The monomer–dimer gas on a three-dimensional net with coordination 2, 3, 5 and 6

The infinite net has sites A, B, C and D in each cell (r₁,r₂,r₃). The bonds are A–A(0,0,1), A–C, A–C(0,−1,0), A–D, A–D(0,−1,0), B–C, B–D(−1,0,0), D–D(0,0,1) and their translates, where a bare letter means cell 0. Dimers cover bonds, no two sharing a site, with activity z = 1. Bound the pressure p = lim (ln Z)/N per site.

Bounds are rounded outwards (lower ones down, upper ones up). Gaps and percentages come from the printed numbers.

By Heilmann–Lieb the matching polynomial's roots are real, with squares x ≤ 4(6 − 1) = 20. So p is the mean of g(x) = ½ ln(1 + x), whose derivatives alternate in sign. By Godsil, ⟨xᵏ⟩ counts closed walks of length 2k on the tree of self-avoiding paths.

From A, the paths of 1, 2, … steps number 6, 22, 74, 250, 850, and the closed walks of 2, 4, … steps 6, 6² + 2×5 + 2×2 + 2×4 = 58, 6³ + 2×6×22 + 2×5² + 2×2² + 2×4² + 74 = 644, then 7678 and 95620.
From B, the paths of 1, 2, … steps number 2, 6, 28, 106, 350, and the closed walks of 2, 4, … steps 2, 2² + 2 + 4 = 10, 2³ + 2×2×6 + 2² + 4² + 28 = 80, then 810 and 9224.
From C, the paths of 1, 2, … steps number 3, 11, 44, 152, 518, and the closed walks of 2, 4, … steps 3, 3² + 2×5 + 1 = 20, 3³ + 2×3×11 + 2×5² + 1² + 44 = 188, then 2068 and 24642.
From D, the paths of 1, 2, … steps number 5, 19, 68, 226, 766, and the closed walks of 2, 4, … steps 5, 5² + 2×5 + 1 + 2×4 = 44, 5³ + 2×5×19 + 2×5² + 1² + 2×4² + 68 = 466, then 5416 and 66470.
With three rings of 4 bonds per cell, the mean first departs from that on the tree of all non-reversing paths at k = 4: 3999 − 8×3/4 = 3993.

For k = 0, 1, …, the moments mₖ = ⟨xᵏ⟩ begin 1, 4, 33, 689/2, 3993, 48989, 1245561/2, 8112507. The means of (20 − x)xᵏ begin 16, 47, 631/2, 2897, 30871, 713999/2.

A Gauss, Radau or Lobatto rule replaces the spectrum by a few weighted nodes with the same moments up to order K, fixing none, one or both ends of x's range as nodes. The others are the roots of a polynomial that is orthogonal under the weight which vanishes at those ends. The rule integrates a Hermite interpolant of g, whose remainder has one sign, so rules with a node at 0 give lower bounds and the others upper bounds.
K = 1: Lobatto gives (4/5) g(0) + (1/5) g(20), so p ≥ 0.304.
   Gauss gives g(4), so p ≤ 0.805.
K = 2: Radau gives (17/33) g(0) + (16/33) g(33/4), so p ≥ 0.539.
   Radau gives (256/273) g(47/16) + (17/273) g(20) ≈ 0.643 + 0.095, so p ≤ 0.738.
K = 3: Lobatto gives 0.44992 g(0) + 0.52694 g(631/94) + 0.023139 g(20) ≈ 0 + 0.538 + 0.035, so p ≥ 0.573.
   Gauss, from the roots of 2x² − 25x + 34, gives 0.7395 g((25 − √353)/4) + 0.2605 g((25 + √353)/4) ≈ 0.347 + 0.323, so p ≤ 0.670.
K = 4: Radau, from the roots of 1156x² − 18414x + 52355, gives 0.3218 g(0) + 0.5036 g(3.705) + 0.1746 g(12.22) ≈ 0 + 0.390 + 0.225, so p ≥ 0.615.
   Radau, from the roots of 11356x² − 126094x + 146475, gives 0.6927 g(1.318) + 0.29957 g(9.7856) + 0.007774 g(20) ≈ 0.2912 + 0.3562 + 0.0118, so p ≤ 0.660.
K = 5: Lobatto, from the roots of 146475x² − 2147734x + 5388766, gives 0.2922 g(0) + 0.5011 g(3.213) + 0.2040 g(11.45) + 0.002712 g(20) ≈ 0 + 0.360 + 0.257 + 0.004, so p ≥ 0.621.
   Gauss, from the roots of 33694x³ − 670888x² + 3203170x − 2280959, gives 0.5628 g(0.8605) + 0.31195 g(6.053) + 0.12522 g(13.00) ≈ 0.175 + 0.305 + 0.165, so p ≤ 0.645.

Gaps are relative to the last row's midpoint, p ≈ 0.635, and some odd K are skipped.
K | p ≥ | p ≤ | gap/p
6 | 0.630 | 0.643 | 2.0%
7 | 0.6319 | 0.6381 | 0.98%
8 | 0.6341 | 0.6374 | 0.52%
10 | 0.63507 | 0.63604 | 0.15%
12 | 0.63535 | 0.63566 | 0.049%
13 | 0.63539 | 0.63556 | 0.027%
These rules and 13 exact moments took 2 s. The Mayer series begins 2 − 33/4 + 689/12 − 3993/8 ≈ −448.0, with growing terms. Over a range of z, K = 8 gives:
z | p ≥ | p ≤
1/4 | 0.288713 | 0.288753
1/2 | 0.44142 | 0.44193
1 | 0.6341 | 0.6374
2 | 0.860 | 0.874
4 | 1.111 | 1.146
10 | 1.465 | 1.548

The covered share of the sites is ρ = ⟨zx/(1 + zx)⟩. Its derivatives in x alternate too, and the rules without the top node are Padé approximants. These are the first few.
ρ ≤ 4z/(1 + 4z) = 0.8000
ρ ≥ 16z/(4 + 33z) ≥ 0.4324
ρ ≤ (8z + 34z²)/(2 + 25z + 34z²) ≤ 0.6886
ρ ≥ (4624z + 35508z²)/(1156 + 18414z + 52355z²) ≥ 0.5579
ρ ≤ (134776z + 1571650z² + 2280959z³)/(33694 + 670888z + 3203170z² + 2280959z³) ≤ 0.6443
K = 13 gives 0.6145 ≤ ρ ≤ 0.6158. The Bethe approximation, which ignores rings, gives p ≈ 0.63524, and that lies 0.024% of p below the lower bound.